Density-matrix conditions for resorcinol in the Hubbard model

The molecule is C₆H₆O₂, with the SMILES Oc1cccc(O)c1. Its eight heavy atoms, numbered in that order, have one π orbital each, and the eight bonds are 1–2–…–7, 2–8 and 6–8. The Hamiltonian is H = −t Σ hᵢⱼ + Σ εᵢnᵢ + U Σ nᵢ↑nᵢ↓, where hᵢⱼ = Σσ (c†ᵢσ cⱼσ + h.c.) hops along a bond. Here t = 1 and U = 1.5, so energies are in units of t. The site energy εᵢ is −2.75 on oxygens 1 and 7, and 0 elsewhere.

We bound E₀, the lowest energy of this finite lattice model with 10 π electrons and any spin, by minimizing ⟨H⟩ under conditions that every two-electron density matrix obeys. The dual solutions are verified in interval arithmetic.

Bounds are rounded outwards (lower ones down, upper ones up). Gaps, gains and their percentages come from the printed numbers.

The Hückel levels are −3.206, −3.109, −1.756, −0.904, −0.778, 1.042, 1.137 and 2.074, so 10 free electrons close a shell below a gap of 1.820. The best determinant found gives E₀ ≤ −14.3519 and a Lanczos vector of spin 0 over 3136 determinants gives E₀ ≤ −14.5677, a correlation energy of 0.2158.

Averaged over spin rotations and the symmetry (1↔7, 2↔6, 3↔5), the one- and two-electron density matrices have 583 distinct entries, which fix ⟨H⟩ and are tied by ⟨Σnᵢ⟩ = 10 and ⟨c†c(Σnᵢ − 10)⟩ = 0. Condition D asks for ⟨A†A⟩ ≥ 0 for every combination A of products cc, which gives blocks of 36 singlet and 28 triplet pairs. Alone, it lets all 45 electron pairs take the ground state of two electrons with the one-body terms divided by 9. That energy is at least −0.7022 for a singlet and −0.7017 for a triplet, so E₀ ≥ 45×(−0.7022) = −31.5990. This puts 5.67 electrons in one orbital.

Q does the same for c†c†, and G for c†c less a constant, with 64 charge and 64 spin operators. T1 and T2 ask for ⟨A†A + AA†⟩ ≥ 0 with A made of ccc or of c†cc, in which three-electron terms cancel; T2 has 512 spin-½ and 224 spin-3/2 operators. Symmetry splits the blocks further.

conditions | largest block | seconds | E₀ ≥ | gap/correlation energy
DQ | 21 | 0.5 | −14.982 | 192%
DG | 34 | 1.2 | −14.6194 | 24%
DQG | 34 | 1.4 | −14.6008 | 15%
DQG + T1 | 85 | 4.4 | −14.5735 | 2.7%
DQG + T2 terms within a bond | 34 | 1.4 | −14.6008 | 15%
DQG + T2 terms on any two atoms | 92 | 2.4 | −14.5890 | 9.9%
DQG + T1 + T2 | 260 | 38 | −14.5694 | 0.79%

The optima found violate the missing conditions by these lowest eigenvalues, for A with a unit vector of coefficients over distinct products of spin orbitals.

optimum | Q (singlet, triplet) | G (charge, spin) | T1 (spin ½, 3/2) | T2 (spin ½, 3/2)
D | −4.0, −4.0 | −20, −23 | −4.0, −4.0 | −23, −23
DQ | imposed | −0.15, −0.15 | −0.056, −0.025 | −0.20, −0.15
DG | −0.022, −0.0023 | imposed | −0.020, −0.0073 | −0.027, −0.012
DQG | imposed | imposed | −0.0061, −0.0067 | −0.013, −0.0080
DQG + T1 | imposed | imposed | imposed | −0.0011, −0.00043

A most violated T2 operator at the DQG optimum has 1%, 38% and 61% of its weight on one, two and three atoms. Of the 0.0314 that T1 and T2 gain together, T1 alone brings 87% and T2 within bonds 0%. Taking one block out of DQG lowers its unrounded bound by 0.110 for G's spin block, 0.046 for G's charge block, 0.013 for Q's singlets and 0.009 for D's singlets, and by under 0.001 for Q's triplets or D's triplets. Some of the uncertified optimal moments compare with the symmetry-averaged trial state's as follows.

moment | DQ | DQG | all five | trial state
⟨n₁⟩ | 1.919 | 1.917 | 1.916 | 1.916
⟨n₂⟩ | 0.983 | 0.972 | 0.971 | 0.971
⟨n₃⟩ | 1.057 | 1.065 | 1.066 | 1.066
⟨n₄⟩ | 1.016 | 1.015 | 1.016 | 1.016
⟨n₈⟩ | 1.067 | 1.077 | 1.079 | 1.079
⟨n₁↑n₁↓⟩ | 0.919 | 0.918 | 0.917 | 0.917
⟨n₂↑n₂↓⟩ | 0.131 | 0.185 | 0.191 | 0.192
⟨n₃↑n₃↓⟩ | 0.162 | 0.226 | 0.233 | 0.234
⟨n₄↑n₄↓⟩ | 0.143 | 0.199 | 0.207 | 0.207
⟨n₈↑n₈↓⟩ | 0.167 | 0.232 | 0.240 | 0.241
⟨h₁₂⟩ | 0.564 | 0.577 | 0.581 | 0.580
⟨h₂₃⟩ | 1.205 | 1.230 | 1.233 | 1.234
⟨h₂₈⟩ | 1.224 | 1.246 | 1.252 | 1.252
⟨h₃₄⟩ | 1.272 | 1.292 | 1.298 | 1.298
⟨S₁·S₂⟩ | −0.036 | −0.030 | −0.032 | −0.031
⟨S₂·S₃⟩ | −0.315 | −0.205 | −0.196 | −0.195
⟨S₂·S₈⟩ | −0.325 | −0.208 | −0.202 | −0.202
⟨S₃·S₄⟩ | −0.345 | −0.226 | −0.220 | −0.219
natural occupation 4 | 1.950 | 1.963 | 1.968 | 1.969
natural occupation 5 | 1.950 | 1.961 | 1.966 | 1.967
natural occupation 6 | 0.050 | 0.040 | 0.036 | 0.035
natural occupation 7 | 0.050 | 0.037 | 0.031 | 0.030

As the electron number N varies, the first three rungs give these lower bounds.

N | best determinant | trial spin | E₀ ≤ | DQ | DG | DQG | last gap/correlation energy
8 | −14.371 | 1 | −14.503 | −14.863 | −14.643 | −14.572 | 52%
9 | −14.451 | 1/2 | −14.636 | −15.033 | −14.768 | −14.698 | 34%
10 | −14.3519 | 0 | −14.5677 | −14.982 | −14.6194 | −14.6008 | 15%
11 | −12.543 | 1/2 | −12.713 | −13.041 | −12.914 | −12.775 | 36%
12 | −10.602 | 1 | −10.706 | −10.885 | −10.928 | −10.753 | 45%